Choosing moments to bound the energy of an acyclic C₁₄H₁₆ anion in the Hubbard model

The neutral parent is C₁₄H₁₆, with the SMILES [CH2]C(=C)C(=C)C=C(C([CH2])=C)C(=C)C=C. Its 14 carbons, numbered in that order, have one π orbital each, and the 13 bonds are 1–2–3, 4–5, 6–7–8–9, 11–12, 13–14, 2–4, 4–6, 7–11, 8–10 and 11–13. The Hamiltonian is H = −t Σ hᵢⱼ + U Σ nᵢ↑nᵢ↓, where hᵢⱼ = Σσ (c†ᵢσ cⱼσ + h.c.) hops along a bond. Here t = 1 and U = 3, so energies are in units of t.

E₀ is the lowest energy of this finite lattice model with 15 π electrons. Which of nine families of constraints raise a lower bound on it most cheaply?

Bounds are rounded outwards (lower ones down, upper ones up). Unless stated otherwise, gaps and percentages come from the printed numbers.

The Hückel levels are ±2.260, ±1.927, ±1.527, ±1.081, ±0.729, ±0.382 and 0 (twice), so 15 free electrons leave an open shell, with three in the two orbitals at 0, at a total of −15.81. With the interaction, the best determinant found gives E₀ ≤ −5.272, and a matrix-product state of bond dimension 200 gives E₀ ≤ −6.506. Their difference, 1.234, serves as the correlation energy.

A ground state chosen with total Sᶻ = ½ makes the matrix ⟨A†B⟩ positive semidefinite for A, B in any list of operators, and has ⟨A†(Σnᵢ − 15)⟩ = ⟨A†(Sᶻ − ½)⟩ = 0, so the least ⟨H⟩ under these conditions is a lower bound. The first list has 1, cᵢσ, nᵢ, nᵢ↑nᵢ↓, cᵢ↑cᵢ↓, the spins Sᵢ and their adjoints. Averaging over the four permutations of the atoms that preserve H leaves 914 unknown moments, and the bound is −12.812. No state has the optimal moments found. They make atom 2 empty, single and double with probabilities p₀ = 0.000, p₁ = 1.000 and p₂ = 0.000, for which Cauchy–Schwarz limits √(⟨h₁₂⟩² + ⟨h₂₃⟩² + ⟨h₂₄⟩²) to √(8p₁)(√p₀ + √p₂) = 0.00, yet they have √(1.324² + 1.324² + 0.693²) = 2.00.

At atom 2 the equations of motion are
  [c₂↑, H] = −c₁↑ − c₃↑ − c₄↑ + 3n₂↓c₂↑,
  [n₂↓c₂↑, H] = 3n₂↓c₂↑ − (n₂↓c₁↑ − S⁻₂c₁↓ + c†₁↓c₂↑c₂↓) − (n₂↓c₃↑ − S⁻₂c₃↓ + c†₃↓c₂↑c₂↓) − (n₂↓c₄↑ − S⁻₂c₄↓ + c†₄↓c₂↑c₂↓).
They suggest some of these nine candidates, each taken together with adjoints, spin-rotated images and i ↔ j:
- Hubbard operators: nᵢ↓cᵢ↑ on the 14 atoms
- bond hops: c†ᵢσ cⱼσ′ on the 13 bonds
- spin-dressed electrons: Sᶻᵢcⱼ↑ + S⁻ᵢcⱼ↓ on the 13 bonds
- charge-dressed electrons: nᵢcⱼ↑ on the 13 bonds
- spin twists: Sᵢ×Sⱼ on the 13 bonds
- distant spin dressings: Sᶻᵢcₖ↑ + S⁻ᵢcₖ↓ on the 17 pairs i, k two bonds apart
- distant hops: c†ᵢσ cₖσ′ on the 17 pairs i, k two bonds apart
- two-site density matrices: ρ ⪰ 0 on the 13 bonds
- stationarity conditions: ⟨[H, A†B]⟩ = 0, true of any eigenstate, for A and B of the form cᵢ↑ or nᵢ↓cᵢ↑

Each round tries every candidate left. The table gives the share of the remaining gap that it closes, and in brackets the moments that it adds. Of those that close at least 2% and a third of the round's largest share, the best per added moment is kept. A row ends when its family is kept, and too large means over 3500 moments. We stop after four rounds. Figures for sets whose bounds aren't printed use unrounded values.

candidate | round 1 | round 2 | round 3 | round 4
Hubbard operators | 80% (404) | 67% (338)
bond hops | 76% (1560) | 61% (1516) | 11% (1516) | too large
spin-dressed electrons | 0% (981) | 44% (915) | 48% (1363)
charge-dressed electrons | 51% (940) | 24% (874) | 12% (1322) | too large
spin twists | 0% (241) | 13% (241) | 6% (241) | 3% (226)
distant spin dressings | 0% (1409) | 9% (1409) | 37% (1871) | too large
distant hops | 0% (2219) | 5% (2219) | 5% (2163) | too large
two-site density matrices | 42% (66)
stationarity conditions | 0% (532) | 1% (510) | 8% (388) | 4% (388)

round | added | moments | largest block | seconds for the kept set | E₀ ≥ | gap/correlation energy
1 | two-site density matrices | 980 | 35 | 1.1 | −10.148 | 295%
2 | Hubbard operators | 1318 | 35 | 1.8 | −7.709 | 97%
3 | spin-dressed electrons | 2681 | 46 | 9.1 | −7.132 | 51%
4 | spin twists | 2907 | 46 | 10 | −7.111 | 49%

The spin-dressed electrons work together with the two-site density matrices: they raise the bound by under 0.001 in round 1, but by 1.612 in round 2. Once the Hubbard operators are in, the gain from bond hops falls from 2.221 to 0.132. Leaving one family out of the final set multiplies its gap by 1.04 (two-site density matrices), 3.3 (Hubbard operators), 1.87 (spin-dressed electrons) and 1.03 (spin twists).

Here are some uncertified moments of the optima found, beside the symmetry-averaged trial state's. Spin correlations are left out where the energy needn't fix them yet.

moment | round 1 | round 2 | round 4 | trial state
⟨n₁⟩ | 1.122 | 1.046 | 1.069 | 1.018
⟨n₂⟩ | 1.031 | 1.083 | 1.079 | 1.019
⟨n₄⟩ | 1.038 | 1.098 | 1.077 | 1.103
⟨n₅⟩ | 1.093 | 1.065 | 1.076 | 1.096
⟨n₆⟩ | 1.047 | 1.111 | 1.093 | 1.164
⟨n₁↑n₁↓⟩ | 0.147 | 0.092 | 0.123 | 0.089
⟨n₂↑n₂↓⟩ | 0.107 | 0.207 | 0.200 | 0.162
⟨n₄↑n₄↓⟩ | 0.094 | 0.210 | 0.196 | 0.226
⟨n₅↑n₅↓⟩ | 0.126 | 0.107 | 0.133 | 0.154
⟨n₆↑n₆↓⟩ | 0.091 | 0.177 | 0.180 | 0.252
⟨h₁₂⟩ | 1.197 | 1.154 | 1.118 | 1.102
⟨h₂₄⟩ | 1.023 | 0.799 | 0.783 | 0.700
⟨h₄₅⟩ | 1.173 | 1.195 | 1.214 | 1.156
⟨h₄₆⟩ | 1.205 | 1.019 | 0.959 | 1.022
⟨h₆₇⟩ | 1.079 | 1.055 | 1.132 | 1.076
⟨S₁·S₂⟩ | – | – | −0.289 | −0.304
⟨S₂·S₄⟩ | – | – | −0.132 | −0.091
⟨S₄·S₅⟩ | – | – | −0.338 | −0.289
⟨S₄·S₆⟩ | – | – | −0.208 | −0.180

The mean occupations per one-electron orbital, each rounded on its own, are:

level | round 1 | round 2 | round 4 | trial state
−2.260 | 1.974 | 1.995 | 1.942 | 1.932
−1.927 | 1.945 | 1.965 | 1.932 | 1.913
−1.527 | 1.942 | 1.903 | 1.907 | 1.880
−1.081 | 1.970 | 1.862 | 1.879 | 1.836
−0.729 | 1.968 | 1.756 | 1.804 | 1.794
−0.382 | 1.933 | 1.618 | 1.716 | 1.793
0.000 | 1.278 | 1.119 | 1.128 | 1.000
0.382 | 0.475 | 0.841 | 0.723 | 1.027
0.729 | 0.100 | 0.399 | 0.298 | 0.268
1.081 | 0.039 | 0.211 | 0.209 | 0.215
1.527 | 0.029 | 0.099 | 0.143 | 0.148
1.927 | 0.047 | 0.064 | 0.110 | 0.109
2.260 | 0.019 | 0.050 | 0.082 | 0.088

With the multipliers checked in interval arithmetic, the families kept give −7.111 ≤ E₀ ≤ −6.506. For other values of U, here is the bracket with the first list and Hubbard operators, and the share of it that one more family closes. Families that would need 1800 moments or more in the original model are left out.

U | 1 | 2 | 4 | 8 | 16
E₀ ≤ | −12.112 | −9.010 | −4.352 | 2.195 | 11.884
E₀ ≥ | −12.511 | −9.951 | −5.883 | 0.215 | 9.793
spin twists | 0% | 0% | 0% | 0% | 0%
two-site density matrices | 6% | 4% | 8% | 25% | 53%
stationarity conditions | 1% | 0.4% | 1% | 1% | 1%